Ground state of a quantum graph with one independent loop and three Dirichlet ends

The wires are DF, HI, IK, IO of length 1; AB, BE, DG, GJ, HK, AO, KO of length 2; AC, BD, GH of length 4. On each, the Hamiltonian is −d²/dx². At an end marked O, ψ = 0. At the vertices A to K, ψ is continuous and its outgoing slopes add up to zero. Bound the lowest level λ₁.

Bounds are rounded outwards (lower ones down, upper ones up), and the tabulated energies are rounded up. Gaps come from the printed bounds.

The total length is 30, and cutting AC, BE, DF or GJ would isolate a part from O, so rearrangement onto an interval with one free end gives λ₁ ≥ π²/3600 ≥ 0.00274.

The torsion function w solves −w″ = 1. Its vertex values, named after the vertices, obey Σ(own − neighbour's)/ℓ = Σℓ/2, summed over a vertex's wires, of lengths ℓ:

5A − 2B − C = 16
−2A + 5B − D − 2E = 16
−A + C = 8
−B + 7D − 4F − 2G = 14
−B + E = 2
−2D + 2F = 1
−2D + 5G − H − 2J = 16
−G + 7H − 4I − 2K = 14
−2H + 6I − 2K = 3
−G + J = 2
−H − 2I + 4K = 5

So (A, B, C, D, E, F, G, H, I, J, K) = (6000, 9240, 7840, 11120, 9700, 11235, 10220, 3820, 2163, 10680, 2324)/230.

wire | ℓ | w, with x from the first end | maximum | ∫w | ∫w²
AB | 2 | 600/23 + 185x/23 − x²/2 | 924/23 at B | 66.9 | 2273
AC | 4 | 600/23 + 4x − x²/2 | 784/23 at C | 125.7 | 3972
BD | 4 | 924/23 + 93x/23 − x²/2 | 1112/23 at D | 182.4 | 8339
BE | 2 | 924/23 + 2x − x²/2 | 970/23 at E | 83.0 | 3446
DF | 1 | 1112/23 + x − x²/2 | 2247/46 at F | 48.7 | 2370
DG | 2 | 1112/23 − 22x/23 − x²/2 | 1112/23 at D | 93.4 | 4369
GH | 4 | 1022/23 − 114x/23 − x²/2 | 1022/23 at G | 127.4 | 4319
GJ | 2 | 1022/23 + 2x − x²/2 | 1068/23 at J | 91.5 | 4190
HI | 1 | 382/23 − 771x/115 − x²/2 | 382/23 at H | 13.1 | 176
HK | 2 | 382/23 − 259x/115 − x²/2 | 382/23 at H | 27.4 | 382
IK | 1 | 2163/230 + 6x/5 − x²/2 | 10.10 at K | 9.8 | 97
AO | 2 | 600/23 − 277x/23 − x²/2 | 600/23 at A | 26.8 | 471
IO | 1 | 2163/230 − 1024x/115 − x²/2 | 9.404 at I | 4.8 | 30
KO | 2 | 1162/115 − 466x/115 − x²/2 | 10.10 at K | 10.8 | 75

For a positive function, the least value of −w″/w is a lower bound (Barta), so λ₁ ≥ 1/max w ≥ 0.02047. As a trial state, w gives λ₁ ≤ ∫w/∫w² ≈ 911.7/34509, at most 0.02642.

A bound on λ₂ comes from the trace of the Green function. Between vertices it is the inverse R of the conductance matrix, and 115R has the lower triangle

A: 200
B: 170 340
C: 200 170 660
D: 110 220 110 440
E: 170 340 170 220 570
F: 110 220 110 440 220 555
G: 80 160 80 320 160 320 400
H: 20 40 20 80 40 80 100 140
I: 10 20 10 40 20 40 50 70 81
J: 80 160 80 320 160 320 400 100 50 630
K: 10 20 10 40 20 40 50 70 58 50 104

Setting ψ = 0 at all vertices lowers no level, and reduces Σ1/λₙ by T = Σℓ(Rᵤᵤ + Rᵤᵥ + Rᵥᵥ)/3 = (1420 + 4240 + 4000 + 2500 + 1435 + 2320 + 2560 + 2860 + 291 + 628 + 243 + 400 + 81 + 208)/345 = 23186/345. It leaves the lowest levels π²/16 and π²/16. So 1/λ₁ ≤ T + 16/π², or λ₁ ≥ 0.01452, and 1/λ₂ ≤ T + 32/π² − 1/0.02642, or λ₂ ≥ 0.0306.

With more digits, the energy of w is 911.704/34508.5 ≈ 0.0264197, and its variance is 30/34508.5 − 0.0264197² ≈ 0.0001714. Temple's bound is 0.0264197 − 0.0001714/(0.0306 − 0.0264197), which leaves nothing. Each further step solves −v″ = w and replaces w by v. The table gives its energy and variance, and Temple's bound both with λ₂ ≥ 0.0306 and with λ₂ ≥ 0.0723, which an exact count of levels proves.

step | upper | variance | lower, with 0.0306 | with 0.0723 | smaller gap/upper | time so far
1 | 0.02642 | 0.0001714 | no bound | 0.02268 | 14% | <1 ms
2 | 0.0258135 | 1.803×10⁻⁶ | 0.025436 | 0.025774 | 0.15% | 2 ms
3 | 0.02579983 | 5.96×10⁻⁸ | 0.0257874 | 0.0257985 | 0.0052% | 4 ms
4 | 0.0257990623 | 4.491×10⁻⁹ | 0.025798126 | 0.025798965 | 0.00038% | 6 ms